The cost of spin 10 in Hf⁴⁶⁺

In atomic units and in the continuum, 26 electrons around a fixed charge 72 have H = Σ (pᵢ²/2 − 72/rᵢ) + Σ 1/rᵢⱼ, with 325 pairs. E is the lowest energy, and E′ the lowest with 23 spins up and 3 down (total spin at least 10). Bound Δ = E′ − E.

Final and intermediate bounds are rounded outwards (lower ones down, upper ones up), with their coefficients rounded in the safe direction. Percentages come from the printed numbers.

1. Bare shells. Each spin has n² places at −2592/n². Freely filled, the shells hold 2, 8, 16. At spin 10 they hold 1, 4, 9, 9 up and 1, 2 down. Without repulsion,
E ≥ −2592·(2 + 8/4 + 16/9) = −14976,
E′ ≥ −2592·(2 + 6/4 + 9/9 + 9/16) = −13122.

2. Screened shells. Let v = δ/(e^(δr) − 1). Lowering the centrifugal 1/r² to v² + δv makes −72v solvable (Eckart), with levels −(72/n − nδ/2)²/2 for all ℓ < n. Once n²δ ≥ 144 a level counts as 0, which is higher. The two fillings give at least
S = −(72 − δ/2)² − 4(36 − δ)² − 8(24 − 3δ/2)² = −14976 + 936δ − 89δ²/4;
S′ = −(72 − δ/2)² − 3(36 − δ)² − (9/2)(24 − 3δ/2)² − (9/2)(18 − 2δ)² = −13122 + 936δ − 251δ²/8.
A cloud with potential Q(1/r − v) turns p²/2 − 72/r into Q/72 of the screened operator plus 1 − Q/72 of the bare one, and each is filled separately.

3. Onsager's inequality. The kernel (1 − e^(−μr))/r < 1/r is positive definite, and completing its square about a potential u(r)/r with u(0) = 0 gives Σ 1/rᵢⱼ ≥ Σ u(rᵢ)/rᵢ − ½∫(u′² + u″²/μ²)dr − 13μ. For u = Q(1 − rv) the integral term is Q²(δ + δ³/(5μ²))(15 − π²)/36, and (15 − π²)/36 < 1/7. Here and below, the rows show each energy's best Q from a scan of integers, and one other.
Q = 26, μ = 1.4δ: E ≥ (13/36)S − (23/36)·14976 − (676/7 + 676/(35·1.4²) + 26·1.4/2)δ ≥ −14976 + 213.3δ − 8.035δ², at least −13562 for δ = 13.
Q = 29, μ = 1.5δ: E ≥ (29/72)S − (43/72)·14976 − (841/7 + 841/(35·1.5²) + 26·1.5/2)δ ≥ −14976 + 226.6δ − 8.962δ², at least −13545 for δ = 13.
Q = 26, μ = 1.4δ: E′ ≥ (13/36)S′ − (23/36)·13122 − (676/7 + 676/(35·1.4²) + 26·1.4/2)δ ≥ −13122 + 213.3δ − 11.33δ², at least −12119 for δ = 9.4.
Q = 29, μ = 1.5δ: E′ ≥ (29/72)S′ − (43/72)·13122 − (841/7 + 841/(35·1.5²) + 26·1.5/2)δ ≥ −13122 + 226.6δ − 12.64δ², at least −12107 for δ = 9.

4. Trial states. For this bound, take the fillings 1s² 2p⁶ 2s² 3d¹⁰ 3s² 3p⁴ and 1s² 2p⁵ 2s¹ 3d⁵ 3s¹ 3p³ 4f⁷ 4s¹ 4p¹, which needn't be the atom's own. Average over determinants and drop exchange. By Newton's theorem each pair repels by at most ⟨1/r⟩ of its later member, so each subshell sees a point charge Z* and can be hydrogenic. Within a nodeless one there is a further factor 1 − C(4n, 2n)/16ⁿ, at most 5/8 for 1s, 0.73 for 2p, 0.78 for 3d and 0.81 for 4f. Some combination of hydrogenic 2p, 3p and 4p is orthogonal to the 2p and 3p already chosen, and serves as 4p with energy at most −Z*²/32; likewise for 2s, 3s, 3p and 4s.
1s²: Z* = 72 − 5/16 = 71.6875, energy −2·71.6875²/2 ≤ −5139
2p⁶: Z* = 72 − 2 − 2.5·0.73 = 68.175, energy −6·68.175²/8 ≤ −3485
2s²: Z* = 72 − 8 − 0.5 = 63.5, energy −2·63.5²/8 ≤ −1008
3d¹⁰: Z* = 72 − 10 − 4.5·0.78 = 58.49, energy −10·58.49²/18 ≤ −1900
3s²: Z* = 72 − 20 − 0.5 = 51.5, energy −2·51.5²/18 ≤ −294
3p⁴: Z* = 72 − 22 − 1.5 = 48.5, energy −4·48.5²/18 ≤ −522
The sum gives E ≤ −12348.
1s²: Z* = 72 − 5/16 = 71.6875, energy −2·71.6875²/2 ≤ −5139
2p⁵ (3↑, 2↓): Z* = 72 − 2 − 2·0.73 = 68.54, energy −5·68.54²/8 ≤ −2936
2s¹ (1↑, 0↓): Z* = 72 − 7 = 65, energy −65²/8 ≤ −528
3d⁵ (5↑, 0↓): Z* = 72 − 8 − 2·0.78 = 62.44, energy −5·62.44²/18 ≤ −1082
3s¹ (1↑, 0↓): Z* = 72 − 13 = 59, energy −59²/18 ≤ −193
3p³ (3↑, 0↓): Z* = 72 − 14 − 1 = 57, energy −3·57²/18 ≤ −541
4f⁷ (7↑, 0↓): Z* = 72 − 17 − 3·0.81 = 52.57, energy −7·52.57²/32 ≤ −604
4s¹ (1↑, 0↓): Z* = 72 − 24 = 48, energy −48²/32 = −72
4p¹ (1↑, 0↓): Z* = 72 − 25 = 47, energy −47²/32 ≤ −69
The sum gives E′ ≤ −11164.

Result: Δ ≥ 12348 − 12107 = 241 and Δ ≤ 13545 − 11164 = 2381. So the ground state of Hf⁴⁶⁺ has spin at most 9. The bare shells alone give Δ ≥ −774, so the proof needs the screening. The interval from 241 to 2381 is 115% as wide as the bare value of Δ, which step 1 puts at 14976 − 13122 = 1854. A numerical mean field gives −12745 and −11461, so Δ ≈ 1284 (uncertified).

Second case. The cost of spin 9 in Mo¹⁶⁺. 26 electrons around a fixed charge 42 have H = Σ (pᵢ²/2 − 42/rᵢ) + Σ 1/rᵢⱼ, with 325 pairs. E is the lowest energy, and E′ the lowest with 22 spins up and 4 down (total spin at least 9).

1. Bare shells. Each spin has n² places at −882/n². Freely filled, the shells hold 2, 8, 16. At spin 9 they hold 1, 4, 9, 8 up and 1, 3 down. Without repulsion,
E ≥ −882·(2 + 8/4 + 16/9) = −5096,
E′ ≥ −882·(2 + 7/4 + 9/9 + 8/16) = −9261/2 ≥ −4631.

2. Screened shells. The two fillings give at least
S = −(42 − δ/2)² − 4(21 − δ)² − 8(14 − 3δ/2)² = −5096 + 546δ − 89δ²/4;
S′ = −(42 − δ/2)² − (7/2)(21 − δ)² − (9/2)(14 − 3δ/2)² = −8379/2 + 378δ − 111δ²/8, if δ ≥ 21/4, which unbinds n = 4 and leaves 8 of the 26 at zero energy.

3. Onsager's inequality. The kernel (1 − e^(−μr))/r < 1/r is positive definite, and completing its square about a potential u(r)/r with u(0) = 0 gives Σ 1/rᵢⱼ ≥ Σ u(rᵢ)/rᵢ − ½∫(u′² + u″²/μ²)dr − 13μ.
Q = 26, μ = 1.4δ: E ≥ (13/21)S − (8/21)·5096 − (676/7 + 676/(35·1.4²) + 26·1.4/2)δ ≥ −5096 + 213.3δ − 13.78δ², at least −4271 for δ = 7.7.
Q = 30, μ = 1.6δ: E ≥ (5/7)S − (2/7)·5096 − (900/7 + 900/(35·1.6²) + 26·1.6/2)δ ≥ −5096 + 230.5δ − 15.90δ², at least −4261 for δ = 7.2.
Q = 26, μ = 1.4δ: E′ ≥ (13/21)S′ − (8/21)·4631 − (676/7 + 676/(35·1.4²) + 26·1.4/2)δ ≥ −4358 + 109.3δ − 8.590δ², at least −4011 for δ = 6.4.
Q = 28, μ = 1.5δ: E′ ≥ (2/3)S′ − (1/3)·4631 − (784/7 + 784/(35·1.5²) + 26·1.5/2)δ ≥ −4337 + 110.5δ − 9.25δ², at least −4007 for δ = 6.

4. Trial states.
1s²: Z* = 42 − 5/16 = 41.6875, energy −2·41.6875²/2 ≤ −1737
2p⁶: Z* = 42 − 2 − 2.5·0.73 = 38.175, energy −6·38.175²/8 ≤ −1092
2s²: Z* = 42 − 8 − 0.5 = 33.5, energy −2·33.5²/8 ≤ −280
3d¹⁰: Z* = 42 − 10 − 4.5·0.78 = 28.49, energy −10·28.49²/18 ≤ −450
3s²: Z* = 42 − 20 − 0.5 = 21.5, energy −2·21.5²/18 ≤ −51
3p⁴: Z* = 42 − 22 − 1.5 = 18.5, energy −4·18.5²/18 ≤ −76
The sum gives E ≤ −3686.
1s²: Z* = 42 − 5/16 = 41.6875, energy −2·41.6875²/2 ≤ −1737
2p⁶: Z* = 42 − 2 − 2.5·0.73 = 38.175, energy −6·38.175²/8 ≤ −1092
2s¹ (1↑, 0↓): Z* = 42 − 8 = 34, energy −34²/8 ≤ −144
3d⁵ (5↑, 0↓): Z* = 42 − 9 − 2·0.78 = 31.44, energy −5·31.44²/18 ≤ −274
3s¹ (1↑, 0↓): Z* = 42 − 14 = 28, energy −28²/18 ≤ −43
3p³ (3↑, 0↓): Z* = 42 − 15 − 1 = 26, energy −3·26²/18 ≤ −112
4f⁷ (7↑, 0↓): Z* = 42 − 18 − 3·0.81 = 21.57, energy −7·21.57²/32 ≤ −101
4s¹ (1↑, 0↓): Z* = 42 − 25 = 17, energy −17²/32 ≤ −9.0
The sum gives E′ ≤ −3512.

Result: Δ ≥ 3686 − 4007 = −321 and Δ ≤ 4261 − 3512 = 749. The first says less than the trivial Δ ≥ 0, so these bounds don't exclude spin 9 from the ground state. The interval from 0 to 749 is 161% as wide as the bare value of Δ, which step 1 puts at 5096 − 4631 = 465. A numerical mean field gives −3866 and −3653, so Δ ≈ 213 (uncertified).